The best shape of cluster for the Hubbard model on the body-centred cubic lattice at n = 1

Spin-½ electrons move on an infinite three-dimensional lattice. The bond vectors, in the lattice basis, are (1,0,0), (0,1,0), (0,0,1), (1,1,1). Each site has eight bonds.

  H = −Σ_bonds t T_ij + Σ_sites (U/2) q_i²,

with T_ij = Σ_σ (c†_iσ c_jσ + h.c.) and q_i = n_i − 1. Here t = 1 and U = 6. There is n = 1 electron per site, and e is the ground-state energy per site.

Which of these clusters of five sites gives the highest lower bound on e? Sites are named by position, so 100 is the site at (1,0,0).
  (a) 000 001 010 111 211
  (b) 000 001 011 012 022
  (c) 000 001 011 101 112
  (d) 000 001 010 101 111
  (e) 000 001 010 011 111

Bounds are rounded outwards (lower ones down, upper ones up), and a tiny safety margin can shift even round values. Gaps come from the printed numbers.

Averaging a ground state over the lattice's symmetries keeps its energy and gives equivalent terms equal means. So if a cluster operator h has the same total coefficient, for each type of term, as one cell of H, then e = ⟨h⟩, which is at least the lowest level λ of h over all sectors of particle number and Sᶻ. Particle–hole symmetry makes a chemical potential unnecessary. A cluster's means refer to the lowest state of h, or to a mixture if there are several. A cell has four bonds, so with the sites numbered as listed, equal weights are:
cluster | bonds | shape | weight of a bond | of a site
(a) | 12 13 14 45 | tree | 1 | 1/5
(b) | 12 23 34 45 | path | 1 | 1/5
(c) | 12 23 24 25 | star | 1 | 1/5
(d) | 12 13 15 24 45 | 4-ring, one dangling site | 4/5 | 1/5
(e) | 12 13 15 24 34 45 | three 4-rings | 2/3 | 1/5

Upper bounds come from trial states. Uncorrelated sites, filled at random so as to minimize just the on-site terms, have energy 0. A Hartree–Fock state in a doubled cell (local spins up to 0.39, hardly any net spin) gives e ≤ −0.9883. Separate rods holding 7/12 of the bonds, in matrix-product states of bond dimension 50, give e ≤ −0.6747. A gap is the distance from a lower bound to −0.9883, relative to the energy 0.9883 gained over the uncorrelated sites.

N lists the particle numbers in one optimal mixture, with uncertified probabilities.
cluster | equal weights | optimized weights | gap | N | seconds
(a) | −4.0383 | −3.3563 | 240% | 3 (0.011), 4 (0.086), 5 (0.805), 6 (0.085), 7 (0.011), others (0.002) | 0.3
(b) | −4.2157 | −3.9999 | 305% | 4 (0.046), 5 (0.908), 6 (0.046) | <0.1
(c) | −3.2391 | −2.7721 | 180% | 2 (0.009), 3 (0.043), 4 (0.111), 5 (0.673), 6 (0.112), 7 (0.043), 8 (0.009) | <0.1
(d) | −3.3084 | −2.9406 | 198% | 4 (0.074), 5 (0.852), 6 (0.074) | <0.1
(e) | −2.4695 | −2.3709 | 140% | 3 (0.005), 4 (0.038), 5 (0.913), 6 (0.038), 7 (0.006) | <0.1

Cluster (e) is best either way. Reweighting helps (a) most, by 0.6820.

The weights of (b) round to
  h = −1.28(T_12 + T_45)/2 − 2.72(T_23 + T_34)/2 − 0.05(q_1² + q_5²)/2 + 1.89(q_2² + q_4²)/2 + 1.16 q_3².
With 0, 1, 2, … electrons the lowest levels are about 3.00, −0.04, −2.48, −3.40, −4.000, −4.000, −4.000, −3.40, −2.48, −0.04, 3.00. The proved minimum gives e ≥ −4.0000. A separate certificate, not shown, has less rounded coefficients, and its own minimum over all particle numbers gives −3.9999.

The weights of (c) round to
  h = −4(T_12 + T_23 + T_24 + T_25)/4 + 3 q_2².
The levels are about 3.00, −1.00, −2.772, −2.772, −2.772, −2.772, −2.772, −2.772, −2.772, −1.00, 3.00. The proved minimum gives e ≥ −2.7721.

For (e), h is the sum over rows of the coefficient times the average of the operators.
operators | equal share | mean at equal shares (uncertified) | optimized coefficient, rounded
q_i², total 3:
  q_1², q_4² | 2/5 | 0.26 | 3
  q_2², q_3², q_5² | 3/5 | 0.19 | 0
The terms that leave no choice add −4(T_12 + T_13 + T_15 + T_24 + T_34 + T_45)/6.
The levels are about 3.00, 0.45, −1.73, −2.371, −2.371, −2.371, −2.371, −2.371, −1.73, 0.45, 3.00. The proved minimum gives e ≥ −2.3709. Equal weights let ⟨q_1²⟩ exceed ⟨q_2²⟩ by 0.07, and the optimum brings both to about 0.24.

The gap 1.3826 of (e) splits among the terms of H by the difference of their uncertified means:
term | coefficient per site | mean in the bound | in the best trial state | part of the gap
T_ij | −4 | 0.76933 | 0.39907 | 1.4810
q_i² | 3 | 0.23550 | 0.20263 | −0.0986
These approximate parts add up to 1.3824.

Two shapes can share H, each adding its own λ. Pairing (e) with (a), (b), (c) or (d) gains nothing at this precision.

Result: −2.3709 ≤ e ≤ −0.9883, a gap of 140%. The lower bound comes from cluster (e), as worked above.

With U set to zero, the optimized bounds become (a) −4.6189, (b) −5.3334, (c) −4.0001, (d) −4.0001 and (e) −3.2660, so the lead is unchanged.